Casimir bounds for spins 1 on a centred cube with capped faces and no cube edges

All 15 sites have spin s = 1. H = Σ J Sᵢ·Sⱼ over 32 bonds:
J = 1 on 1–9, 1–11, 1–13, 1–15, 2–10, 2–11, 2–13, 2–15, 3–9, 3–12, 3–13, 3–15, 4–10, 4–12, 4–13, 4–15, 5–9, 5–11, 5–14, 5–15, 6–10, 6–11, 6–14, 6–15, 7–9, 7–12, 7–14, 7–15, 8–10, 8–12, 8–14, 8–15
Bound E₀, the lowest of its 1.4×10⁷ energies, by splitting H into solvable pieces.

Bounds are rounded outwards (lower ones down, upper ones up). Gaps, the slack and its shares come from the printed numbers.

If H is a sum of pieces, E₀ is at least the sum of their lowest eigenvalues. S(A) sums the spins on the sites A, so S(A)² = Σ s(s+1) + 2Σ Sᵢ·Sⱼ. Two such spins of sizes a and b, coupled to c (written a ⊗ b → c), have S(A)·S(B) = [c(c+1) − a(a+1) − b(b+1)]/2. Images are under the 48 symmetries generated by (3 5)(4 6)(11 13)(12 14), (2 3)(6 7)(9 11)(10 12) and (1 2)(3 4)(5 6)(7 8)(9 10).

Minimizing each bond, E₀ ≥ −32×1×(1 + 1) = −64. That would need S₁₅·S(1…8) = −8×2 = −16, below its minimum −9.

A star is a site with some of its neighbours. A linear program shares the couplings among stars:
  S₁₅·S(1…8) ≥ −1×(8 + 1) = −9
  S₉·S(1,3,5,7) ≥ −1×(4 + 1) = −5 [6 images]
So E₀ ≥ −9 − 6×5 = −39. Bicliques such as S(9,15)·S(1,3,5,7) gain nothing.

Any state's mean energy bounds E₀ from above. A collinear state with 9…15 down satisfies every bond and gives −32×1 = −32. In a coupled state Sᵢ acts as gᵢS(A) (projection theorem), with g = 1 at first. Joining A to B adds the energy K times the product S(A)·S(B), where K = Σ J gᵢgⱼ over the bonds between them:
  Align S(1,3) to 2: g = 1/2.
  Align S(2,4,6,8) to 4: g = 1/4.
  Align S(5,7) to 2: g = 1/2.
  Align S(9,11,12,14,15) to 5: g = 1/5.
  S(2,4,6,8) with S₁₀, 4 ⊗ 1 → 3: product (12 − 20 − 2)/2 = −5, K = 4×1×(1/4) = 1, energy −5; g scales by (20 − 5)/12 = 5/4 and −1/4.
  S(1,3) with S(2,4,6,8,10), 2 ⊗ 3 → 5: product (30 − 6 − 12)/2 = 6, K = 0, energy 0; g scales by (6 + 6)/30 = 2/5 and 3/5.
  S(1,2,3,4,6,8,10) with S₁₃, 5 ⊗ 1 → 4: product (20 − 30 − 2)/2 = −6, K = 2×1×(1/5) + 2×1×(3/16) = 0.775, energy −4.65; g scales by (30 − 6)/20 = 6/5 and −1/5.
  S(1,2,3,4,6,8,10,13) with S(5,7), 4 ⊗ 2 → 6: product (42 − 20 − 6)/2 = 8, K = 0, energy 0; g scales by (20 + 8)/42 = 2/3 and 1/3.
  S(1…8,10,13) with S(9,11,12,14,15), 6 ⊗ 5 → 1: product (2 − 42 − 30)/2 = −35, K = 6×1×(4/25)×(1/5) + 10×1×(3/20)×(1/5) + 8×1×(1/6)×(1/5) = 569/750, energy −3983/150.
So E₀ ≤ −5 − 4.65 − 3983/150 < −36.203, with S = 1.

method | certified E₀ | relative gap to −37.734
32 bonds | ≥ −64.000 | 70%
+ 401 stars | ≥ −39.000 | 3.4%
+ 90 bicliques | ≥ −39.000 | 3.4%
+ mixtures of S(A)², S(B)², S(A)·S(B) on pairs, ≤ 6 connected sites, stars or bicliques (<0.1 s) | ≥ −39.000 | 3.4%
SDP, ⟨O†O⟩ ≥ 0 for O linear in the spins (9 moments, <0.1 s) | ≥ −64.001 | 70%
SDP, O quadratic (201 moments, 0.3 s) | ≥ −37.850 | 0.31%
collinear | ≤ −32.000 | 15%
coupled | ≤ −36.203 | 4.1%
matrix-product state (80 multiplets kept, S = 1, 2 s) | ≤ −37.734 | 0

Uncertified ⟨Sᵢ·Sⱼ⟩, averaged over images, in the matrix-product state (coupled state in brackets): −1.207 (−1.143) on 1–9, −1.096 (−1.097) on 1–15. The last split's slack, −37.734 + 39 = 1.266, divides among its pieces by how far their means in that state (from unrounded correlations) exceed their minima:
piece | mean | minimum | share with images
S₉·S(1,3,5,7) | −4.827 | −5 | 82%
S₁₅·S(1…8) | −8.77 | −9 | 18%